Cluster expansion of a lattice gas on the stacked honeycomb lattice: how to share the energy among clusters

The infinite stacked honeycomb lattice consists of the integer points (x, y, z) with x − y not divisible by 3, with metric R² = x² + xy + y² + 2z². Each site has an occupation n = 0 or 1, and H = Σ V nᵢnⱼ + Σ W nᵢnⱼnₖ − Σ μ nᵢ, counting each pair once, with couplings labelled by symmetry class. W acts on every image of the triangle (1,0,0), (2,0,0), (0,1,0) (3 per site).

class | R² | example | pairs per site
1 | 1 | (1,0,0) to (0,1,0) | 3/2
2 | 2 | (1,0,0) to (1,0,1) | 1

Bound the ground-state energy per site, E₀, for (V₁, V₂, W, μ) = (4, 2, 1, 17), (10, 8, 3, 54) and (12, −5, 2, 19).

With spatial averages θ = ⟨n⟩, P = ⟨nᵢnⱼ⟩ and T = ⟨nᵢnⱼnₖ⟩, the energy per site is E = (3/2)V₁P₁ + V₂P₂ + 3WT − μθ. If a cluster's energy ε averages to E over its symmetry images, then E₀ ≥ min ε. Equal shares divide each coefficient by the number of such terms in the cluster. Optimized shares, from a linear program, move weight between terms that are congruent under the lattice's symmetries. Consistent marginals also allow differences of congruent products that are not in H, which average to zero too. Every bound is checked exactly on all states. The clusters need not be nested, and a site's letter also stands for its value.

sites | cluster | terms in θ, P₁, P₂, T | states up to symmetry
5 | a (1,−1,0), b (1,0,0), c (2,0,0), d (0,1,0), e (1,0,1) | 5, 3, 1, 3 | 16
8 | a (1,−1,0), b (1,0,0), c (2,0,0), d (0,1,0), e (1,−1,1), f (1,0,1), g (2,0,1), k (0,1,1) | 8, 6, 4, 6 | 46
9 | a (1,−1,0), b (1,0,0), c (2,0,0), d (0,1,0), e (1,0,1), f (1,−1,2), g (1,0,2), k (2,0,2), l (0,1,2) | 9, 6, 2, 6 | 92
12 | a (1,0,0), b (2,0,0), c (0,1,0), d (2,1,0), e (0,2,0), f (1,2,0), g (1,0,1), k (2,0,1), l (0,1,1), m (2,1,1), o (0,2,1), p (1,2,1) | 12, 12, 6, 12 | 237

The 5-site cluster can be checked by hand. The table below lists its states up to symmetry, with their sums of the terms in θ, P₁, P₂, T, and their energies.
For (4, 2, 1, 17), equal shares for (θ, P₁, P₂, T) are (−17/5, 2, 2, 1), which gives ε₁ ≥ −68/5. Adding (7/5)e + (6/5)(a + c + d) − 5b, which averages to 0, gives ε₁′ ≥ −43/5.
For (10, 8, 3, 54), equal shares are (−54/5, 5, 8, 3), which gives ε₂ ≥ −216/5. Adding (14/5)e + (21/5)(a + c + d) − (77/5)b, which averages to 0, gives ε₂′ ≥ −139/5.
For (12, −5, 2, 19), equal shares are (−19/5, 6, −5, 2), which gives ε₃ ≥ −76/5. Adding (19/5)e − (1/5)(a + c + d) − (16/5)b, which averages to 0, gives ε₃′ ≥ −12.

abcde | sums of its terms | 5ε₁ | 5ε₁′ | 5ε₂ | 5ε₂′ | 5ε₃ | ε₃′
00000 | 0, 0, 0, 0 | 0 | 0 | 0 | 0 | 0 | 0
00001 | 1, 0, 0, 0 | −17 | −10 | −54 | −40 | −19 | 0
00010 | 1, 0, 0, 0 | −17 | −11 | −54 | −33 | −19 | −4
00011 | 2, 0, 0, 0 | −34 | −21 | −108 | −73 | −38 | −4
00110 | 2, 0, 0, 0 | −34 | −22 | −108 | −66 | −38 | −8
00111 | 3, 0, 0, 0 | −51 | −32 | −162 | −106 | −57 | −8
01000 | 1, 0, 0, 0 | −17 | −42 | −54 | −131 | −19 | −7
01001 | 2, 0, 1, 0 | −24 | −42 | −68 | −131 | −63 | −12
01010 | 2, 1, 0, 0 | −24 | −43 | −83 | −139 | −8 | −5
01011 | 3, 1, 1, 0 | −31 | −43 | −97 | −139 | −52 | −10
01110 | 3, 2, 0, 1 | −26 | −39 | −97 | −132 | 13 | −1
01111 | 4, 2, 1, 1 | −33 | −39 | −111 | −132 | −31 | −6
10110 | 3, 0, 0, 0 | −51 | −33 | −162 | −99 | −57 | −12
10111 | 4, 0, 0, 0 | −68 | −43 | −216 | −139 | −76 | −12
11110 | 4, 3, 0, 3 | −23 | −30 | −96 | −110 | 44 | 5
11111 | 5, 3, 1, 3 | −30 | −30 | −110 | −110 | 0 | 0

For (4, 2, 1, 17), take particles only where 2x − 2y + 3z ≡ 1, 2 mod 6 (4-site cell, space group P6₃/mmc). Its moments (θ, P₁, P₂, T) are (1/2, 0, 0, 0), so E₀ ≤ −17/2. The table gives a lowest state of each cluster under equal shares, and its lower bounds. Gaps, in brackets, are relative to the ordering energy (a uniformly random configuration’s energy minus this one’s), −49/8 + 17/2 = 19/8. Consistent marginals gain nothing over optimized shares on these clusters. An entry “same” repeats the bound to its left.

sites | lowest state | equal | optimized
5 | 10111 | −68/5 (215%) | −43/5 (4.2%)
8 | 10111011 | −45/4 (116%) | −17/2
9 | 101111011 | −119/9 (199%) | −43/5 (4.2%)
12 | 011110101101 | −26/3 (7.0%) | same

So E₀ = −17/2. On 5 sites equal shares pick 10111, which, averaged over the cluster's symmetries, gives ⟨b⟩ = 0 but ⟨e⟩ = 1, although these are congruent.

For (10, 8, 3, 54), take vacancies only at (0,−1,0), (2,0,0), (0,1,0), (1,2,0), (1,0,1), (0,2,1), with periods (0,0,2), (3,0,1), (−2,4,0) (16-site cell, space group Cmcm). Its moments are (5/8, 1/4, 1/4, 1/24), so E₀ ≤ −221/8. Gaps, in brackets, are relative to the ordering energy, −161/8 + 221/8 = 15/2. Consistent marginals gain nothing over optimized shares on these clusters.

sites | lowest state | equal | optimized
5 | 10111 | −216/5 (208%) | −139/5 (2.3%)
8 | 10111011 | −69/2 (92%) | −221/8
9 | 101111011 | −42 (192%) | −139/5 (2.3%)
12 | 011110101101 | −85/3 (9.4%) | same

So E₀ = −221/8.

For (12, −5, 2, 19), take particles only where x − y ≡ 2 mod 3 (2-site cell, space group P-6m2). Its moments are (1/2, 0, 1/2, 0), so E₀ ≤ −12. Gaps, in brackets, are relative to the ordering energy, −11/2 + 12 = 13/2. Consistent marginals gain nothing over optimized shares on these clusters.

sites | lowest state | equal | optimized
5 | 10111 | −76/5 (49%) | −12
8 | 10111011 | −18 (92%) | −12
9 | 101111011 | −133/9 (43%) | −12
12 | 011001011001 | −12 | same

So E₀ = −12.

The linear programs for the two largest clusters took 0.06 s on 9 sites and 0.08 s on 12 sites.